Quantum free energy of scalar vibrations on a two-dimensional net with coordination 3 and 4 at T = 1/10

The infinite net has sites A, B, C and D in each cell (r₁,r₂). The bonds are A–B, A–D, A–D(1,0), A–D(0,−1), B–C, B–C(1,0), C–D and their translates, where a bare letter means cell 0. Each site has one displacement u, with mass 1. Bonds have energy ½κ(u − u′)², with κ = 1 on every bond. With ħ and Boltzmann's constant 1, bound W, the excess of the quantum over the classical free energy per mode.

Bounds are rounded outwards (lower ones down, upper ones up), and the gaps between them come from the printed numbers.

W is the mean of g = T ln(sinh y/y), y = 5√x, over the eigenvalues x = ω² of D, the matrix of force constants. As a sum of T ln(1 + x/ν²) over Matsubara frequencies ν, g(x) has derivatives of alternating sign. The absolute entries of D map the site weights (2, 1, 1, 2) to (15, 7, 7, 15), at most 15/2 times as much, so x ≤ 15/2.

Summing the squares in a row of Dᵏ gives the diagonal of D²ᵏ.
At A and D, D²: 4² + 4×1² = 20; D⁴: 20² + 3×8² + 7² + 2×2² + 7×1² = 656; D⁶: 111² + 2×56² + 55² + 45² + 2×21² + 6×12² + 11² + 2×3² + 5×2² + 8×1² = 25556; D⁸: 656² + 2×380² + 366² + 288² + 2×167² + 2×110² + 4×108² + 92² + 2×42² + 3×32² + 2×29² + 6×16² + 2×15² + 5×4² + 8×2² + 8×1² = 1081522.
At B and C, D²: 3² + 3×1² = 12; D⁴: 12² + 7² + 2×6² + 2×2² + 3×1² = 276; D⁶: 55² + 45² + 2×33² + 2×21² + 11² + 2×9² + 2×3² + 2×2² + 5×1² = 8424; D⁸: 288² + 276² + 2×184² + 2×167² + 92² + 2×64² + 2×42² + 2×29² + 2×15² + 14² + 2×12² + 5×4² + 6×2² + 4×1² = 305518.

For k = 0, 1, …, the moments mₖ = ⟨xᵏ⟩ begin 1, 7/2, 16, 83, 466, 2761, 16990, 107450. The means of (15/2 − x)xᵏ begin 4, 41/4, 37, 313/2, 734, 7435/2.

A Gauss, Radau or Lobatto rule replaces the spectrum by a few weighted nodes with the same moments up to order K, fixing none, one or both ends of x's range as nodes. The others are the roots of a polynomial that is orthogonal under the weight which vanishes at those ends. The rule integrates a Hermite interpolant of g, whose remainder has one sign, so rules with a node at 0 give lower bounds and the others upper bounds.
K = 1: Lobatto gives (8/15) g(0) + (7/15) g(15/2), so W ≥ 0.484.
   Gauss gives g(7/2), so W ≤ 0.643.
K = 2: Radau gives (15/64) g(0) + (49/64) g(32/7), so W ≥ 0.584.
   Radau gives (64/79) g(41/16) + (15/79) g(15/2) ≈ 0.424 + 0.197, so W ≤ 0.621.
K = 3: Lobatto gives (229/1480) g(0) + 0.7299 g(148/41) + (184/1595) g(15/2) ≈ 0 + 0.478 + 0.120, so W ≥ 0.598.
   Gauss, from the roots of 5x² − 36x + 46, gives 0.5258 g((18 − √94)/5) + 0.47421 g((18 + √94)/5) ≈ 0.2044 + 0.4083, so W ≤ 0.613.
K = 4: Radau, from the roots of 23x² − 202x + 378, gives (13/126) g(0) + 0.578234 g(2.7035) + 0.318591 g(6.079) ≈ 0 + 0.3135 + 0.2906, so W ≥ 0.6041.
   Radau, from the roots of 229x² − 1316x + 1254, gives 0.37700 g(1.206) + 0.54985 g(4.541) + (416/5687) g(15/2) ≈ 0.1167 + 0.4176 + 0.0760, so W ≤ 0.6103.
K = 5: Lobatto, from the roots of 1881x² − 13864x + 21326, gives 0.08000 g(0) + 0.463256 g(2.18739) + 0.40526 g(5.1832) + 0.051485 g(15/2) ≈ 0 + 0.217775 + 0.334665 + 0.053457, so W ≥ 0.6058.
   Gauss, from the roots of 78x³ − 847x² + 2448x − 1490, gives 0.25689 g(0.82756) + 0.52425 g(3.5755) + 0.218864 g(6.45595) ≈ 0.06012 + 0.34154 + 0.20725, so W ≤ 0.6090.
K = 6: Radau, from the roots of 2235x³ − 27588x² + 99287x − 97228, gives 0.0578691 g(0) + 0.321855 g(1.5943) + 0.447222 g(4.1093) + 0.173054 g(6.6400) ≈ 0 + 0.1216 + 0.3187 + 0.1667, so W ≥ 0.6070.
   Radau, from the roots of 51180x³ − 489687x² + 1226548x − 615842, gives 0.2087 g(0.6676) + 0.47782 g(3.1158) + 0.27921 g(5.785) + 0.034230 g(15/2) ≈ 0.04142 + 0.28454 + 0.24698 + 0.03554, so W ≤ 0.6085.

Gaps are relative to the last row's midpoint, W ≈ 0.608, and some odd K are skipped.
K | W ≥ | W ≤ | gap/W
6 | 0.6070 | 0.6085 | 0.25%
7 | 0.60746 | 0.60823 | 0.13%
8 | 0.60771 | 0.60812 | 0.067%
10 | 0.60790 | 0.60803 | 0.021%
12 | 0.607947 | 0.607987 | 0.0066%
14 | 0.607962 | 0.607976 | 0.0023%
16 | 0.6079670 | 0.6079717 | 0.00077%
18 | 0.6079687 | 0.6079704 | 0.00028%
20 | 0.60796932 | 0.60796990 | 9.5×10⁻⁵%
These rules and 20 exact moments took 0.1 s. The Wigner–Kirkwood series begins 35/24 − 50/9 + 51875/1134 − 728125/1512 ≈ −439.9, with growing terms. At K = 8, knowing only x ≤ 15 gives W ≤ 0.60819, and having no ceiling W ≤ 0.60823, which multiply the gap by 1.2 and 1.3.

Doubling the mass of every B changes the moments to 1, 25/8, 217/16, 2185/32, 24017/64, …, and K = 20 then gives 0.55728878 ≤ W′ ≤ 0.55728938. The reduced isotopic partition-function ratio r per B has ln r = 4(W − W′)/T, so 2.027197 ≤ ln r ≤ 2.027245, where Bigeleisen and Mayer's first-order formula gives 6.25.